Casimir bounds for Cr₈ as a triple cubane

All 8 sites are Cr³⁺ (s = 3/2). H = Σ J Sᵢ·Sⱼ over 16 bonds (model values, cm⁻¹):
J = 8 on 1–2, 3–4, 5–6, 7–8
J = 4 on 1–3, 1–4, 2–3, 2–4, 3–5, 3–6, 4–5, 4–6, 5–7, 5–8, 6–7, 6–8
Bound E₀, the lowest of its 65,536 energies, by splitting H into solvable pieces.

Bounds are rounded outwards (lower ones down, upper ones up). Gaps come from the printed bounds.

If H is a sum of pieces, E₀ is at least the sum of their lowest eigenvalues. S(A) sums the spins on the sites A, so S(A)² = Σ s(s+1) + 2Σ Sᵢ·Sⱼ. Two such spins of sizes a and b, coupled to c (written a ⊗ b → c), have S(A)·S(B) = [c(c+1) − a(a+1) − b(b+1)]/2. Images are under the 32 symmetries generated by (7 8), (5 6), (3 4), (1 2) and (1 7)(2 8)(3 5)(4 6).

Minimizing each bond, E₀ ≥ −4×8×(3/2)×(3/2 + 1) − 12×4×(3/2)×(3/2 + 1) = −300. That would need S₃·S(1,2,4,5,6) = −5×3.75 = −18.75, below its minimum −12.75.

A star is a site with some of its neighbours. A linear program shares the couplings among stars:
  4 S₁·S(2,3,4) ≥ −4×(3/2)×(9/2 + 1) = −33; likewise S₂·S(1,3,4), S₇·S(5,6,8) and S₈·S(5,6,7)
  2 S₃·S(4,5) ≥ −2×(3/2)×(3 + 1) = −12 [8 images]
Pairs in several pieces get their full J: 2×4 = 8 on 1–2; 4×2 = 8 on 3–4; 2×2 = 4 on 3–5 (and pairs equivalent by symmetry). So E₀ ≥ −4×33 − 8×12 = −228. No weights do better: ⟨Sᵢ·Sⱼ⟩ = −3.75 on 1–2, 3–4, 5–6, 7–8; −2.25 on 1–3, 1–4, 2–3, 2–4, 3–5, 3–6, 4–5, 4–6, 5–7, 5–8, 6–7, 6–8 obeys all such inequalities at this energy. But it makes S(1,2,3,4)² = 15 + 2×(−2×3.75 − 4×2.25) = −18, below its minimum 0.

Adding triangles and tetrahedra:
  2 S(1,2,3,4)² ≥ 0; likewise S(5,6,7,8)²
  2 S(3,4,5,6)² ≥ 0
  4 S₁·S₂ ≥ −4×(3/2)×(3/2 + 1) = −15; likewise S₇·S₈
Pairs in several pieces get their full J: 2×4 = 8 on 1–2, 3–4 (and pairs equivalent by symmetry). Subtract the squares' s(s+1) terms, 24×3.75 = 90. So E₀ ≥ −2×15 − 90 = −120.

Any state's mean energy bounds E₀ from above. A collinear state with 2, 3, 5, 7 down frustrates 1–4, 2–3, 3–5, 4–6, 5–7, 6–8 and gives −4×18 − 6×9 + 6×9 = −72. In a coupled state Sᵢ acts as gᵢS(A) (projection theorem), with g = 1 at first. Joining A to B adds the energy K times the product S(A)·S(B), where K = Σ J gᵢgⱼ over the bonds between them:
  S₁ with S₂, 3/2 ⊗ 3/2 → 0: product (0 − 3.75 − 3.75)/2 = −3.75, K = 8, energy −30.
  S₇ with S₈, 3/2 ⊗ 3/2 → 0: product (0 − 3.75 − 3.75)/2 = −3.75, K = 8, energy −30.
  S₃ with S₄, 3/2 ⊗ 3/2 → 0: product (0 − 3.75 − 3.75)/2 = −3.75, K = 8, energy −30.
  S₅ with S₆, 3/2 ⊗ 3/2 → 0: product (0 − 3.75 − 3.75)/2 = −3.75, K = 8, energy −30.
So E₀ ≤ −4×30 = −120, with S = 0.

method | certified E₀ | relative gap to −120.00
16 bonds | ≥ −300.00 | 150%
+ 120 stars | ≥ −228.00 | 90%
+ 15 triangles and tetrahedra | ≥ −120.00 | 0
SDP, ⟨O†O⟩ ≥ 0 for O linear in the spins (6 moments, <0.1 s) | ≥ −120.0001 | <0.001%
SDP, O quadratic (53 moments, <0.1 s) | ≥ −120.0001 | <0.001%
collinear | ≤ −72.00 | 40%
coupled | ≤ −120.00 | 0

The bounds meet: E₀ = −120 cm⁻¹ exactly, and the coupled state minimizes every piece of the last split at once.